Where Temple's bound loses for ¹Σ⁺, ³Σ⁺ and ³Π in He₃H⁵⁺ (line, R = 2.5 bohr)

Two electrons move in the continuum around fixed nuclei: He(1), He(2), He(3) and H lie on a line in that order, with spacing R, where R = 2.5. In atomic units Ĥ = h₁ + h₂ + 1/r₁₂, with h = −∇²/2 − 2/r_He(1) − 2/r_He(2) − 2/r_He(3) − 1/r_H. Energies omit the nuclear repulsion, 2/2.5 + 2·4/2.5 + 2/5 + 4/5 + 2/7.5 ≈ 5.467. The point group is C∞v, of whose rotations about the z axis only multiples of 45° are used to sort the states. In each of the sectors ¹Σ⁺ (totally symmetric), ³Σ⁺ and ³Π (transforming like x), the levels are E₀ ≤ E₁ ≤ …, with each multiplet counted once. How is a trial function's residual spread over kinetic energy, and what does weighting it gain?

Bounds are rounded outwards (lower ones and ρ down, upper ones up), and gaps and percentages come from the printed numbers. Gaps, w and w·m are rounded up, and shares of ‖r‖² down.

Certified lower bounds on the levels of h include −3.847 (1σ), −3.588 (2σ), −3.346 (3σ), −2.101 (1π) and −1.812 (2π). Their sums bound the levels of Ĥ, as the repulsion is positive. Bazley's projection, 1/r₁₂ ≥ (Q r₁₂ Q)⁻¹ with Q spanned by the pairs of 31 orbitals, restores part of it:

sector | some low configurations without repulsion | Bazley's E₀ ≥ | Bazley's E₁ ≥
¹Σ⁺ | (1σ)² −7.694, 1σ 2σ −7.435, 1σ 3σ −7.193 | −7.089 | −6.858
³Σ⁺ | 1σ 2σ −7.435, 1σ 3σ −7.193, 2σ 3σ −6.934 | −7.052 | −6.834
³Π | 1σ 1π −5.948, 2σ 1π −5.689, 1σ 2π −5.659 | −5.500 | −5.347

For a normalized ψ of K symmetrized correlated Gaussians, λ = ⟨Ĥ⟩ is an upper bound and r = (Ĥ − λ)ψ is the residual. If λ < ρ ≤ E₁, then (Ĥ − E₀)(Ĥ − ρ) ≥ 0, which gives Temple's E₀ ≥ λ − ‖r‖²/(ρ − λ). Even with half its kinetic energy, h is certified to stay above −7.5. So with T the electrons' kinetic energy and any s > 0, Ĥ + c ≥ (T + s)/2 for c = 15 + s/2. Dividing the product by Ĥ + c discounts the residual's short wavelengths, and gives the weighted bound E₀ ≥ λ − μ(ρ + c)/(ρ − λ) for a certified μ ≥ 2⟨r|(T + s)⁻¹|r⟩. Both norms are rounded up far enough to cover the rounding of λ.

Both norms come from m(t) = ⟨r|exp(−tT)|r⟩, in which kinetic energies above about 1/t are damped: ‖r‖² = m(0), and μ must be at least 2∫exp(−st)m(t)dt over t > 0. That integrand is convex, so trapezoids overestimate it, and any μ ≥ Σ w·m will do. The weight w is exp(−st) times the lengths of the intervals beside t, with 2/s for the unbounded one. Each sector's first table has m for several bases, and that sum for the largest, all rounded up. Its second compares some smaller bases' gaps with their error, estimated by the height δ of their λ above the best one.

¹Σ⁺ has ρ = −6.858, s = 5 and c = 17.5:

t | m, K = 16 | m, K = 64 | m, K = 256 | w | w·m
0 | 3.96 | 1.31 | 0.219 | 5.00×10⁻⁶ | 1.10×10⁻⁶
5×10⁻⁶ | not computed | not computed | 0.0332 | 2.00×10⁻⁵ | 6.64×10⁻⁷
2×10⁻⁵ | not computed | not computed | 0.0119 | 9.50×10⁻⁵ | 1.14×10⁻⁶
0.0001 | not computed | 0.322 | 0.00357 | 0.000480 | 1.72×10⁻⁶
0.0005 | 1.45 | 0.115 | 0.00112 | 0.00190 | 2.13×10⁻⁶
0.002 | 0.596 | 0.0379 | 0.000340 | 0.00941 | 3.20×10⁻⁶
0.01 | 0.177 | 0.00884 | 8.22×10⁻⁵ | 0.0457 | 3.76×10⁻⁶
0.05 | 0.0363 | 0.00200 | 1.77×10⁻⁵ | 0.148 | 2.62×10⁻⁶
0.2 | 0.00824 | 0.000407 | 2.67×10⁻⁶ | 0.203 | 5.43×10⁻⁷

The sum is at most 1.69×10⁻⁵. With μ = 1.69×10⁻⁵ and λ = −7.053547 the gap is 1.69×10⁻⁵·10.642/0.195547 ≤ 0.000920, against Temple's 0.219/0.195547 ≤ 1.12. So E₀ ∈ [−7.054467, −7.053547].

K | λ | δ | ‖r‖² | μ | Temple gap/δ | weighted gap/δ
4 | −6.925 | 0.129 | 7.94 | 0.158 | 919 | 195
8 | −7.000 | 0.0535 | 5.44 | 0.0501 | 716 | 70
16 | −7.034 | 0.0195 | 3.96 | 0.0256 | 1154 | 79

³Σ⁺ has ρ = −6.834, s = 5 and c = 17.5:

t | m, K = 16 | m, K = 64 | m, K = 256 | w | w·m
0 | 3.79 | 1.10 | 0.173 | 5.00×10⁻⁶ | 8.65×10⁻⁷
5×10⁻⁶ | not computed | not computed | 0.0195 | 2.00×10⁻⁵ | 3.90×10⁻⁷
2×10⁻⁵ | not computed | not computed | 0.00717 | 9.50×10⁻⁵ | 6.82×10⁻⁷
0.0001 | not computed | 0.186 | 0.00196 | 0.000480 | 9.41×10⁻⁷
0.0005 | 1.26 | 0.0620 | 0.000577 | 0.00190 | 1.10×10⁻⁶
0.002 | 0.488 | 0.0220 | 0.000186 | 0.00941 | 1.76×10⁻⁶
0.01 | 0.139 | 0.00546 | 4.76×10⁻⁵ | 0.0457 | 2.18×10⁻⁶
0.05 | 0.0271 | 0.00105 | 9.23×10⁻⁶ | 0.148 | 1.37×10⁻⁶
0.2 | 0.00587 | 0.000186 | 1.25×10⁻⁶ | 0.203 | 2.54×10⁻⁷

The sum is at most 9.55×10⁻⁶. With μ = 9.55×10⁻⁶ and λ = −7.021797 the gap is 9.55×10⁻⁶·10.666/0.187797 ≤ 0.000543, against Temple's 0.173/0.187797 ≤ 0.922. So E₀ ∈ [−7.022340, −7.021797].

K | λ | δ | ‖r‖² | μ | Temple gap/δ | weighted gap/δ
4 | −6.909 | 0.113 | 7.92 | 0.149 | 935 | 188
8 | −6.981 | 0.0408 | 4.46 | 0.0292 | 744 | 52
16 | −7.008 | 0.0138 | 3.79 | 0.0205 | 1578 | 91

³Π has ρ = −5.347, s = 5 and c = 17.5 (its Gaussians also reach ³Φ, which Bazley's bound puts above −4.967):

t | m, K = 16 | m, K = 64 | m, K = 256 | w | w·m
0 | 2.20 | 0.828 | 0.148 | 2.00×10⁻⁵ | 2.96×10⁻⁶
2×10⁻⁵ | not computed | not computed | 0.0185 | 0.000100 | 1.85×10⁻⁶
0.0001 | not computed | 0.289 | 0.00768 | 0.000480 | 3.69×10⁻⁶
0.0005 | 0.983 | 0.108 | 0.00280 | 0.00190 | 5.32×10⁻⁶
0.002 | 0.466 | 0.0370 | 0.00124 | 0.00941 | 1.17×10⁻⁵
0.01 | 0.151 | 0.0109 | 0.000461 | 0.0457 | 2.11×10⁻⁵
0.05 | 0.0439 | 0.00298 | 0.000135 | 0.148 | 2.00×10⁻⁵
0.2 | 0.0119 | 0.000625 | 2.57×10⁻⁵ | 0.203 | 5.22×10⁻⁶

The sum is at most 7.19×10⁻⁵. With μ = 7.19×10⁻⁵ and λ = −5.47581 the gap is 7.19×10⁻⁵·12.153/0.12881 ≤ 0.00679, against Temple's 0.148/0.12881 ≤ 1.15. So E₀ ∈ [−5.48260, −5.47581].

K | λ | δ | ‖r‖² | μ | Temple gap/δ | weighted gap/δ
4 | −5.360 | 0.116 | 3.20 | 0.0562 | 2122 | 453
8 | −5.421 | 0.0548 | 2.80 | 0.0513 | 690 | 154
16 | −5.456 | 0.0198 | 2.20 | 0.0232 | 1019 | 131

At most 2.72 m(t) of ‖r‖² can lie at kinetic energies T < 1/t, so the rest lies higher. That share is shown for the largest basis, using a lower bound on its ‖r‖². The table also gives the factors by which the error and the two norms fall as K grows, and the enclosure's width relative to the ionization energy (the ion's ground energy, from a separate trial function, less this level's upper bound: −3.832 + 7.053 = 3.221 for ¹Σ⁺, −3.832 + 7.021 = 3.189 for ³Σ⁺, −3.832 + 5.475 = 1.643 for ³Π).

sector | share of ‖r‖² | K | δ falls by | μ by | ‖r‖² by | width | seconds for the largest basis
¹Σ⁺ | 1 − 2.72·0.0119/0.218 ≥ 85% at T > 50000 | 4 → 16 | 6.6 | 6.2 | 2.0 | 0.029% | 47
³Σ⁺ | 1 − 2.72·0.00717/0.172 ≥ 88% at T > 50000 | 4 → 16 | 8.2 | 7.3 | 2.1 | 0.017% | 44
³Π | 1 − 2.72·0.00768/0.147 ≥ 85% at T > 10000 | 4 → 16 | 5.9 | 2.4 | 1.5 | 0.41% | 71